Ground-state bootstrap of coupled anharmonic modes

On the whole of ℝ², with ħ = 1, H = ½(p_x² + p_y²) + V and
  V = −2x² + 0.5x⁴ + 0.5y² + 0.5y⁴ − x + 0.1xy.
Bound the ground energy E₀ on both sides.

Bounds, including derived ones, are rounded outwards (lower ones down, upper ones up). Widths, growth factors and percentages come from the printed numbers, and keep two significant digits.

The partial derivatives of V are
  V_x = 2x³ − 4x + 0.1y − 1
  V_y = 2y³ + 0.1x + y
Stationarity, ⟨[H, O]⟩ = 0, gives
  O = xp_x: ⟨p_x²⟩ = 2⟨x⁴⟩ − 4⟨x²⟩ + 0.1⟨xy⟩ − ⟨x⟩
  O = yp_y: ⟨p_y²⟩ = 2⟨y⁴⟩ + 0.1⟨xy⟩ + ⟨y²⟩
  O = p_x: 2⟨x³⟩ − 4⟨x⟩ + 0.1⟨y⟩ − 1 = 0
  O = p_y: 2⟨y³⟩ + 0.1⟨x⟩ + ⟨y⟩ = 0
So E₀ = ⟨ε⟩, with ε = 1.5x⁴ + 1.5y⁴ − 4x² + 0.2xy + y² − 1.5x.

Every state has ⟨O†O⟩ ≥ 0, and the ground state also has ⟨O†[H, O]⟩ ≥ 0, as O cannot lower its energy. For O = ∂_x + W, with a polynomial W, these are ⟨P⟩ ≥ 0 and ⟨N⟩ ≥ 0, where
  P = xV_x + W² − W_x, N = ½V_xx − 2WV_x + 0.5|∇W|², and likewise in the other variables.

From below:
  O = ∂_x − 2 + 0.05y + x²: P₁ = 3x⁴ + 0.1x²y − 8x² + 0.1xy + 0.0025y² − 3x − 0.2y + 4
  O = ∂_y + 0.07 + 0.08x + 1.3y − 0.04x² − 0.02y²: P₂ = 0.0016x⁴ + 0.0016x²y² + 2.0004y⁴ − 0.0064x³ − 0.104x²y − 0.0032xy² − 0.052y³ + 0.0008x² + 0.308xy + 2.6872y² + 0.0112x + 0.222y − 1.2951
  ε − 0.499P₁ − 0.499P₂ − 0.002V_x + 0.001V_y = 0.0022016x⁴ − 0.0007984x²y² + 0.5018004y⁴ − 0.0008064x³ + 0.001996x²y + 0.0015968xy² + 0.027948y³ − 0.0083992x² − 0.003592xy − 0.3421603y² − 0.0004888x − 0.010178y − 1.3477451
This equals −1.423 + vᵀGv, where the positive pivots of G's Gaussian elimination show that it is a sum of squares:
  v = (y², x², y, x, 1), G = [0.5018004, −0.0003992, 0.013974, 0.0007984, −0.174; −0.0003992, 0.0022016, 0.000998, −0.0004032, −0.00464; 0.013974, 0.000998, 0.0058397, −0.001796, −0.005089; 0.0007984, −0.0004032, −0.001796, 0.0008808, −0.0002444; −0.174, −0.00464, −0.005089, −0.0002444, 0.0752549], pivots ≈ 0.50, 0.0022, 0.0050, 2.7×10⁻⁴, 0.0036
Hence E₀ ≥ −1.423.

From above:
  O = ∂_x + 2x: N₃ = −8x⁴ + 19x² − 0.4xy + 4x
  O = ∂_y + 2y: N₄ = −8y⁴ − 0.4xy − y² + 2.5
  −ε − 0.2N₃ − 0.3N₄ + 0.1V_x = 0.1x⁴ + 0.9y⁴ + 0.2x³ + 0.2x² − 0.7y² + 0.3x + 0.01y − 0.85
This equals −1.3 + vᵀGv:
  v = (y², x², y, x, 1), G = [0.9, 0, 0, 0, −0.4; 0, 0.1, 0, 0.1, −0.03; 0, 0, 0.1, 0, 0.005; 0, 0.1, 0, 0.26, 0.15; −0.4, −0.03, 0.005, 0.15, 0.45], pivots ≈ 0.90, 0.10, 0.10, 0.16, 0.060
Hence E₀ ≤ 1.3.

Give weight 1 to x and y and weight 2 to each momentum. Both conditions, for all O up to a total weight, and stationarity, for products of two such O, form a semidefinite program in the moments. Its least and greatest ⟨H⟩ bound E₀, and its duals are checked exactly. The width between the bounds is relative to the zero-point energy, E₀ − min V ≈ 2.18.

constraints | free moments | lower | upper | width | seconds
⟨V⟩ with position moments only | 14 | −3.4834 | none | — | 0.02
weight 2, without ⟨O†[H, O]⟩ ≥ 0 | 11 | −1.42 | none | — | 0.03
weight 2 (8 operators) | 17 | −1.42 | 0.94 | 1.1 | 0.05
weight 3 (16 operators) | 35 | −1.30801 | 0.41 | 0.79 | 0.1
weight 4 (30 operators) | 52 | −1.30736 | −1.220 | 0.040 | 0.6
weight 5 (50 operators) | 85 | −1.307139 | −1.30696 | 8.2×10⁻⁵ | 3
weight 6 (80 operators) | 115 | −1.30712600 | −1.30712582 | 8.3×10⁻⁸ | 12

Trial states give E₀ ≤ −1.30697 (Hartree product) and E₀ ≤ −1.30712592 (44 oscillator states a variable). The bootstrap's upper bound passes the first at weight 6.

With constraints left out at weight 5, each bound's distance from the opposite end of the best interval, [−1.30712600, −1.30712592], grows by the factor in brackets:

restriction | lower | upper
momenta appear in no product | −1.3094 (×170) | 0.81 (×13000)
no product of two momenta | −1.307199 (×5.6) | −1.14 (×1000)
no O above weight 2 mixes variables | −1.307145 (×1.5) | −1.3058 (×8.0)
no O of weight 5 acts on x | −1.30736 (×18) | −1.220 (×520)
no O of weight 5 acts on y | −1.307141 (×1.2) | −1.30684 (×1.7)

The same constraints bound other means. The further columns are uncertified.

mean of | certified at weight 5 | a loose optimum at weight 2, without ⟨O†[H, O]⟩ ≥ 0 | Hartree product state
x | [1.34277, 1.34311] | 0.29 | 1.34
y | [−0.05034, −0.05032] | −0.0090 | −0.050
x² | [2.00305, 2.00354] | 2.00 | 2.00
y² | [0.30790, 0.30792] | 0.38 | 0.31
xy | [−0.07062, −0.07059] | −0.097 | −0.068
x⁴ | [5.3535, 5.3552] | 4.31 | 5.35
p_x² | [1.3449, 1.3461] | 0.30 | 1.35

The covariance of x and y is in [−0.003052, −0.002977], so they are anticorrelated. A Gaussian with variances 0.18 and 0.3, centred at (1.4, −0.05), gives E₀ ≤ −1.2595, above the best upper bound by 2.2% of the zero-point energy. The harmonic approximation min V + ½Σω, with min V ≈ −3.4834 and ω ≈ 1.062, 3.161, gives −1.3719, which is provably too low.